A one-dimensional cluster ABCD with contact forces

The real line holds one particle A of mass 2, one particle B of mass 1, one particle C of mass 1 and one particle D of mass 1. H = Σpᵢ²/2mᵢ + Σgᵢⱼδ(xᵢ − xⱼ) over six pairs (ħ = 1), where g(AB) = −3, g(AC) = −2, g(AD) = −2, g(BC) = −2, g(BD) = −3 and g(CD) = −2. Is ABCD stable, and where is the bottom E of its spectrum?

Decimal bounds, including those on the margin of stability, are rounded outwards (lower ones down, upper ones up). Percentages come from the printed bounds.

A pair of reduced mass μ has the cusp exp(−κ|x|), with κ = −μg: κ(AB) = 3 × 2/3 = 2, κ(AC) = 2 × 2/3 = 4/3, κ(AD) = 2 × 2/3 = 4/3, κ(BC) = 2 × 1/2 = 1, κ(BD) = 3 × 1/2 = 3/2 and κ(CD) = 2 × 1/2 = 1. So AB is bound at −½ × 2 × 3 = −3, AC is bound at −½ × 4/3 × 2 = −4/3, AD is bound at −½ × 4/3 × 2 = −4/3, BC is bound at −½ × 1 × 2 = −1, BD is bound at −½ × 3/2 × 3 = −9/4 and CD is bound at −½ × 1 × 2 = −1.

Hall–Post: the internal kinetic energy is the sum of the pairs' relative ones with weights (mᵢ + mⱼ)/5, and each weight divides that pair's energy. That gives E ≥ −3/(3/5) − (4/3)/(3/5) − (4/3)/(3/5) − 1/(2/5) − (9/4)/(2/5) − 1/(2/5) = −1445/72 ≥ −20.0695.

Barta: E is at least the least Hψ/ψ of any positive ψ. The product ψ of the six cusps cancels every δ, and decays in each gap at the rate a = Σκ of the pairs spanning it. With vᵢ = −∂ᵢ ln ψ/mᵢ, the twelve orderings up to reflection have
ordering | a | v | Hψ/ψ = −Σ½mv² | probability
ABCD | 14/3, 31/6, 23/6 | −7/3, −1/2, 4/3, 23/6 | −497/36 | 0.0793
ABDC | 14/3, 31/6, 10/3 | −7/3, −1/2, 11/6, 10/3 | −461/36 | 0.0911
ACBD | 14/3, 16/3, 23/6 | −7/3, −2/3, 3/2, 23/6 | −509/36 | 0.0768
ACDB | 14/3, 16/3, 9/2 | −7/3, −2/3, 5/6, 9/2 | −581/36 | 0.0654
ADBC | 14/3, 35/6, 10/3 | −7/3, −7/6, 5/2, 10/3 | −533/36 | 0.0807
ADCB | 14/3, 35/6, 9/2 | −7/3, −7/6, 4/3, 9/2 | −617/36 | 0.0598
BACD | 9/2, 31/6, 23/6 | −9/2, −1/3, 4/3, 23/6 | −665/36 | 0.0822
BADC | 9/2, 31/6, 10/3 | −9/2, −1/3, 11/6, 10/3 | −629/36 | 0.0945
BCAD | 9/2, 35/6, 23/6 | −9/2, −4/3, 1, 23/6 | −697/36 | 0.0728
BDAC | 9/2, 16/3, 10/3 | −9/2, −5/6, 1, 10/3 | −613/36 | 0.0916
CABD | 10/3, 16/3, 23/6 | −10/3, −1, 3/2, 23/6 | −541/36 | 0.1075
CBAD | 10/3, 35/6, 23/6 | −10/3, −5/2, 1, 23/6 | −613/36 | 0.0983
The least value, in BCAD, proves E ≥ −697/36 ≥ −19.3612. The probabilities go as 1/Πa, and averaging with their unrounded values gives E ≤ −16.0504.

The v need not be a gradient. Squaring ∂ᵢ + mᵢvᵢ proves E ≥ −max Σ½mv² whenever the separation speeds of two neighbours, before and after their exchange, add up to at least −2g: 6 for AB, 4 for AC, 4 for AD, 4 for BC, 6 for BD and 4 for CD. The optimum rounds to this, with v reversed and negated in mirror images.
ordering | v | Σ½mv²
ABCD | −2.64, −0.27, 1.54, 3.99 | 16.1519
ABDC | −2.67, −0.41, 2.1, 3.65 | 16.0792
ACBD | −2.49, −0.68, 1.51, 4.13 | 16.0998
ACDB | −2.39, −0.64, 1.03, 4.41 | 16.1714
ADBC | −2.49, −1.06, 2.43, 3.59 | 16.1584
ADCB | −2.38, −0.92, 1.41, 4.25 | 16.1129
BACD | −4.09, −0.46, 1.34, 3.66 | 16.17125
BADC | −4.19, −0.45, 1.7, 3.38 | 16.13775
BCAD | −4.1, −1.26, 0.94, 3.48 | 16.1376
BDAC | −4.37, −0.86, 0.99, 3.24 | 16.14715
CABD | −3.32, −1.13, 1.55, 4.04 | 16.15015
CBAD | −3.43, −2.27, 1.05, 3.62 | 16.1136
In CABD, for instance, CA has 2.19 + 1.81 = 4 with ACBD, AB has 2.68 + 3.32 = 6 with CBAD and BD has 2.49 + 3.51 = 6 with CADB. Hence E ≥ −16.1714.

For an upper bound, let the rate in a gap depend freely on the two groups that it separates: a = 4.9 for A–BCD, 4.3 for B–ACD, 3.4 for C–ABD, 3.8 for D–ABC, 5.3 for AB–CD, 5.4 for AC–BD and 5.8 for AD–BC.
ordering | probability, rounded to sum to 1 | v | Σ½mv² | contacts Σga
ABCD | 0.0756 | −2.45, −0.4, 1.5, 3.8 | 14.43 | −14.7 − 10.6 − 7.6 = −32.9
ABDC | 0.0845 | −2.45, −0.4, 1.9, 3.4 | 13.67 | −14.7 − 15.9 − 6.8 = −37.4
ACBD | 0.0742 | −2.45, −0.5, 1.6, 3.8 | 14.63 | −9.8 − 10.8 − 11.4 = −32
ACDB | 0.0655 | −2.45, −0.5, 1.1, 4.3 | 15.98 | −9.8 − 10.8 − 12.9 = −33.5
ADBC | 0.0772 | −2.45, −0.9, 2.4, 3.4 | 15.07 | −9.8 − 17.4 − 6.8 = −34
ADCB | 0.0610 | −2.45, −0.9, 1.5, 4.3 | 16.78 | −9.8 − 11.6 − 8.6 = −30
BACD | 0.0861 | −4.3, −0.5, 1.5, 3.8 | 17.84 | −12.9 − 10.6 − 7.6 = −31.1
BADC | 0.0963 | −4.3, −0.5, 1.9, 3.4 | 17.08 | −12.9 − 10.6 − 6.8 = −30.3
BCAD | 0.0787 | −4.3, −1.5, 1, 3.8 | 18.59 | −8.6 − 11.6 − 7.6 = −27.8
BDAC | 0.0945 | −4.3, −1.1, 1, 3.4 | 16.63 | −12.9 − 10.8 − 6.8 = −30.5
CABD | 0.1069 | −3.4, −1, 1.6, 3.8 | 15.28 | −6.8 − 16.2 − 11.4 = −34.4
CBAD | 0.0995 | −3.4, −2.4, 1, 3.8 | 16.88 | −6.8 − 17.4 − 7.6 = −31.8
The unrounded entries give E ≤ −16.0853, and sums of 3, 8 and 24 such functions give −16.0913, −16.1032 and −16.1056 (0.49 s).

Against E ≤ −16.1056, relative gaps are 25% for Hall–Post, 20% for Barta and 0.19% for the unrounded v, whose bound is −16.1366 (10 ms). Uncertified, the optimum's multipliers (and the trial state) give probability 0.104 (0.106) to CABD, 0.102 (0.101) to CBAD and 0.099 (0.097) to BADC, the trial state's three likeliest orderings, while ⟨δ⟩ is 2.75 (2.73) for AB, 2.24 (2.26) for AC, 2.34 (2.36) for AD, 2.02 (2.01) for BC, 2.31 (2.29) for BD and 1.95 (1.95) for CD.

The same bound on the fragments gives thresholds of at least −8.7157 for C + ABD, at least −6.8883 for D + ABC, at least −5.5468 for A + BCD, at least −4.8890 for B + ACD, −4 for AB + CD, −43/12 for AC + BD and −7/3 for AD + BC. So ABCD is stable, by at least 7.3899, or about 46% of |E|.